Ground-state bootstrap of a pair of quartic oscillators

On the whole of ℝ², with ħ = 1, H = ½(p_x² + p_y²) + V and
  V = (x⁴ + y⁴) − 0.5xy.
Bound the ground energy E₀ on both sides.

Bounds, including derived ones, are rounded outwards (lower ones down, upper ones up). Widths and growth factors come from the printed numbers, and keep two significant digits.

Expanded, V = x⁴ + y⁴ − 0.5xy. The ground state is invariant under (x, y) → (−x, −y) and (x, y) → (y, x). The partial derivatives of V are
  V_x = 4x³ − 0.5y
  V_y = 4y³ − 0.5x
Stationarity, ⟨[H, O]⟩ = 0, gives
  O = xp_x: ⟨p_x²⟩ = 4⟨x⁴⟩ − 0.5⟨xy⟩
So E₀ = ⟨ε⟩, with ε = 3x⁴ + 3y⁴ − xy.

Every state has ⟨O†O⟩ ≥ 0, and the ground state also has ⟨O†[H, O]⟩ ≥ 0, as O cannot lower its energy. For O = ∂_x + W, with a polynomial W, these are ⟨P⟩ ≥ 0 and ⟨N⟩ ≥ 0, where
  P = xV_x + W² − W_x, N = ½V_xx − 2WV_x + 0.5|∇W|², and likewise in the other variables.

From below:
  O = ∂_x + 1.3x − 0.2y: P₁ = 4x⁴ + 1.69x² − 1.02xy + 0.04y² − 1.3
  O = ∂_y − 0.2x + 1.3y: P₂ = 4y⁴ + 0.04x² − 1.02xy + 1.69y² − 1.3
  ε − 0.5P₁ − 0.5P₂ = x⁴ + y⁴ − 0.865x² + 0.02xy − 0.865y² + 1.3
This equals 0.9 + vᵀGv, where the positive pivots of G's Gaussian elimination show that it is a sum of squares:
  v = (y², xy, x², 1), G = [1, 0, −0.02, −0.4325; 0, 0.04, 0, 0.01; −0.02, 0, 1, −0.4325; −0.4325, 0.01, −0.4325, 0.4], pivots ≈ 1.0, 0.040, 1.0, 0.016
Hence E₀ ≥ 0.9.

From above:
  O = ∂_x + 2.7x: N₃ = −21.6x⁴ + 6x² + 2.7xy + 3.645
  O = ∂_y + 2.7y: N₄ = −21.6y⁴ + 2.7xy + 6y² + 3.645
  −ε − 0.2N₃ − 0.2N₄ = 1.32x⁴ + 1.32y⁴ − 1.2x² − 0.08xy − 1.2y² − 1.458
This equals −2.07 + Σ vᵀGv:
  v = (y², x², 1), G = [1.32, 0, −0.625; 0, 1.32, −0.625; −0.625, −0.625, 0.612], pivots ≈ 1.3, 1.3, 0.020
  v = (y, x), G = [0.05, −0.04; −0.04, 0.05], pivots ≈ 0.050, 0.018
Hence E₀ ≤ 2.07.

Give weight 1 to x and y and weight 2 to each momentum. Both conditions, for all O up to a total weight, and stationarity, for products of two such O, form a semidefinite program in the moments. Its least and greatest ⟨H⟩ bound E₀, and its duals are checked exactly. The width between the bounds is relative to the zero-point energy, E₀ − min V ≈ 1.36.

constraints | free moments | lower | upper | width | seconds
⟨V⟩ with position moments only | 5 | −0.0313 | none | — | 0.02
weight 2, without ⟨O†[H, O]⟩ ≥ 0 | 5 | 0.92 | none | — | 0.02
weight 2 (8 operators) | 5 | 0.92 | 1.97 | 0.77 | 0.04
weight 3 (16 operators) | 10 | 1.3258 | 1.378 | 0.038 | 0.05
weight 4 (30 operators) | 16 | 1.329964 | 1.33084 | 6.4×10⁻⁴ | 0.09
weight 5 (50 operators) | 25 | 1.32998398 | 1.3299854 | 1.0×10⁻⁶ | 0.2
weight 6 (80 operators) | 35 | 1.32998402 | 1.32998404 | 1.5×10⁻⁸ | 0.6

Trial states give E₀ ≤ 1.3360 (Hartree product) and E₀ ≤ 1.32998403 (44 oscillator states a variable). The bootstrap's upper bound passes the first at weight 4.

With constraints left out at weight 4, each bound's distance from the opposite end of the best interval, [1.32998402, 1.32998403], grows by the factor in brackets:

restriction | lower | upper
momenta appear in no product | 1.3201 (×490) | 1.94 (×710)
no O above weight 2 mixes variables | 1.329922 (×3.1) | 1.3312 (×1.4)
⟨O†O⟩ only without momenta | 1.00 (×16000) | 1.46 (×150)
⟨O†[H, O]⟩ ≥ 0 only to weight 3, stationarity kept | 1.3258 (×210) | 1.378 (×56)
⟨O†O⟩ only to weight 3 | 1.3259 (×200) | 1.347 (×20)

The same constraints bound other means. The further columns are uncertified.

mean of | certified at weight 4 | a loose optimum at weight 2, without ⟨O†[H, O]⟩ ≥ 0 | Hartree product state
x² | [0.28871, 0.28959] | 0.4069 | 0.29
xy | [0.02369, 0.02415] | 0.064 | 0 within 10⁻⁴
x⁴ | [0.22565, 0.22581] | 0.1655 | 0.22
p_x² | [0.89065, 0.89123] | 0.63 | 0.89

The loose optimum has ⟨x⁴⟩/⟨x²⟩² = 1.00, as if |x| took a single value, while the true ratio is in [2.690, 2.710]. The covariance of x and y is in [0.02369, 0.02415], so they are correlated. O = x + y − 0.08x³ − 0.01x²y − 0.01xy² − 0.08y³ has zero mean, ⟨O[H, O]⟩ ≤ 0.8684 and ⟨O²⟩ ≥ 0.5467, so E₁ − E₀ ≤ 1.589 (diagonalization gives 1.581).